The 3dσ level of NaLi¹³⁺ at R = 0.8 bohr

An electron in ℝ³ has H = −½Δ − 11/r_A − 3/r_B in atomic units, with A and B fixed 0.8 apart. In ξ = (r_A+r_B)/0.8 and η = (r_B−r_A)/0.8, 3dσ has axial angular momentum m = 0, no node in ξ and 2 nodes in η. We enclose the 3dσ eigenvalue E.

Bounds are rounded outwards (lower ones down, upper ones up). Gaps and percentages come from the printed numbers, unless stated otherwise.

At R = 0 the level is the 3d state of charge 14, at −98/9. 1sσ, 2pσ and 3dσ never cross, so at large R they end at −121/2 (n = 1 on A), −121/8 (n = 2 on A) and −121/18 (n = 3 on A), 3dσ with parabolic numbers n₁ = 0, n₂ = 2.

With E = −(25/8)p², 2r_Ar_B(H−E) splits into
X = −∂(ξ²−1)∂ + p²(ξ²−1) − 11.2ξ on ξ > 1 and Y = −∂(1−η²)∂ + p²(1−η²) − 6.4η on |η| < 1.
Let α be X's lowest eigenvalue, and β Y's third. Both grow with p, and they cancel at the p of 3dσ. So any p and λ with α ≥ λ ≥ −β prove E ≥ −(25/8)p², and the reverse inequalities prove the reverse.

For a lower bound take p = 2.13 and λ = −8.95, and put ν = 11.2/2p = 560/213 and x = 4.26(ξ−1). Expand in Laguerre functions, f = e^(−x/2) Σ cₖLₖ(x). X is the diagonal 8.52(k+1/2) − ν(ν−1) − 11.2, plus D†D with D = x d/dx + x/2 − 347/213. D†D is a sum of squares that link neighbouring k. Dropping the squares that reach k ≥ 2 can only lower X + 8.95. It leaves a diagonal tail ≥ 14.7 and this form, exact in the proof and rounded here:
−2.273c₀² + 6.247c₁² + (1.629c₀ + c₁)².
Gaussian elimination, here and below on the exact form, gives the pivots 0.381 (c₀), 0.279 (c₁). Each negative one counts an eigenvalue under λ, and with no negative pivot, α ≥ −8.95.

On series Σ (2l+1)uₗPₗ(η) of Legendre polynomials, Y − 8.95 has the form Σ [(2l+1)(l²+l−15.35)uₗ² + 6.4(l+1)(uₗ−uₗ₊₁)² + 4.5369(l+1)(l+2)(uₗ−uₗ₊₂)²/(2l+3)]. Dropping the squares that reach l ≥ 6 leaves a tail ≥ 26.65 and this symmetric 6×6 band matrix:
l | diagonal | to l+1 | to l+2 | pivot
0 | −5.925 | −6.4 | −3.025 | −5.93
1 | −15.41 | −12.8 | −5.444 | −8.49
2 | −3.948 | −19.2 | −7.778 | 8.30
3 | 36.88 | −25.6 | −10.08 | 19.7
4 | 107.2 | −32 | – | 27.2
5 | 203.2 | – | – | 101
With 2 negative pivots, β ≥ 8.95 and E ≥ −(25/8)(2.13)² ≥ −14.18.

For an upper bound keep every square, but set the coefficients with k ≥ 2 or l ≥ 6 to zero, which can only raise α and β. At p = 2.1, λ = −9 and ν = 8/3, X + 9 gives
−2.444c₀² + 5.956c₁² + (1.667c₀ + c₁)² + (0.6667c₁)²,
which is about −0.58 at (c₀, c₁) = (4, −1), so α < −9. Y − 9 gives Σ [(2l+1)(l²+l−15.4)uₗ² + 6.4(l+1)(uₗ−uₗ₊₁)² + 4.41(l+1)(l+2)(uₗ−uₗ₊₂)²/(2l+3)]:
l | diagonal | to l+1 | to l+2 | pivot
0 | −6.06 | −6.4 | −2.94 | −6.06
1 | −15.71 | −12.8 | −5.292 | −8.95
2 | −4.5 | −19.2 | −7.56 | 7.43
3 | 36.09 | −25.6 | −9.8 | 14.8
4 | 118.6 | −32 | – | 6.61
5 | 255.0 | – | – | −261
With 3 negative pivots, β < 9 and E < −13.78.

Keeping N Laguerre and L Legendre terms, and tuning p, gives these bounds on E. The spreads are the distances between the two bounds on α, and on β, at the true p.
N | L | α spread | β spread | lower | upper | gap/(−E) | time
0 | 0 | – | – | −105 | none | – | 7 ms
2 | 4 | 0.02 | 1 | −15.9 | −13.3 | 19% | 7 ms
2 | 6 | 0.02 | 0.04 | −14.04 | −13.90 | 1.0% | 10 ms
3 | 8 | 3×10⁻⁵ | 0.0001 | −13.91893 | −13.91864 | 0.0021% | 10 ms
4 | 10 | 4×10⁻⁷ | 6×10⁻⁸ | −13.9186672 | −13.9186660 | 8.6×10⁻⁶% | 10 ms
The first row, with no squares, solves 2p + 5.6/p − 31.36/p² = 11.6. With long cuts but one whole group of squares omitted, the bound is −31.7 without 6.4(1−η) (128% too low), −22.6 without p²(1−η²) (62% too low) and −18.0 without D†D (29% too low).

Uncertified, the eigenfunctions of X and Y for 3dσ have ⟨ξ⟩ = 1.363, ⟨ξ²⟩ = 1.976, ⟨η⟩ = −0.343 and ⟨η²⟩ = 0.575. So ⟨1/r_A⟩ = (5/2)(1.363 − 0.343)/(1.976 − 0.575) = 1.82, ⟨1/r_B⟩ = (5/2)(1.363 + 0.343)/(1.976 − 0.575) = 3.04. Their unrounded values give ⟨−½Δ⟩ = 15.2 and, by the virial theorem, dE/dR = −1.7.

Changing the number of η nodes from 2, cuts that reach a gap of 0.01% before rounding give:
level | ξ, η nodes | p | N | L | E
1sσ | 0, 0 | 4.5 | 2 | 9 | [−64.256, −64.253]
2pσ | 0, 1 | 2.6 | 2 | 8 | [−21.066, −21.064]
3dσ | 0, 2 | 2.1 | 3 | 8 | [−13.919, −13.918]
4fσ | 0, 3 | 1.5 | 4 | 8 | [−6.6991, −6.6989]
5gσ | 0, 4 | 1.1 | 5 | 8 | [−4.0252, −4.0249]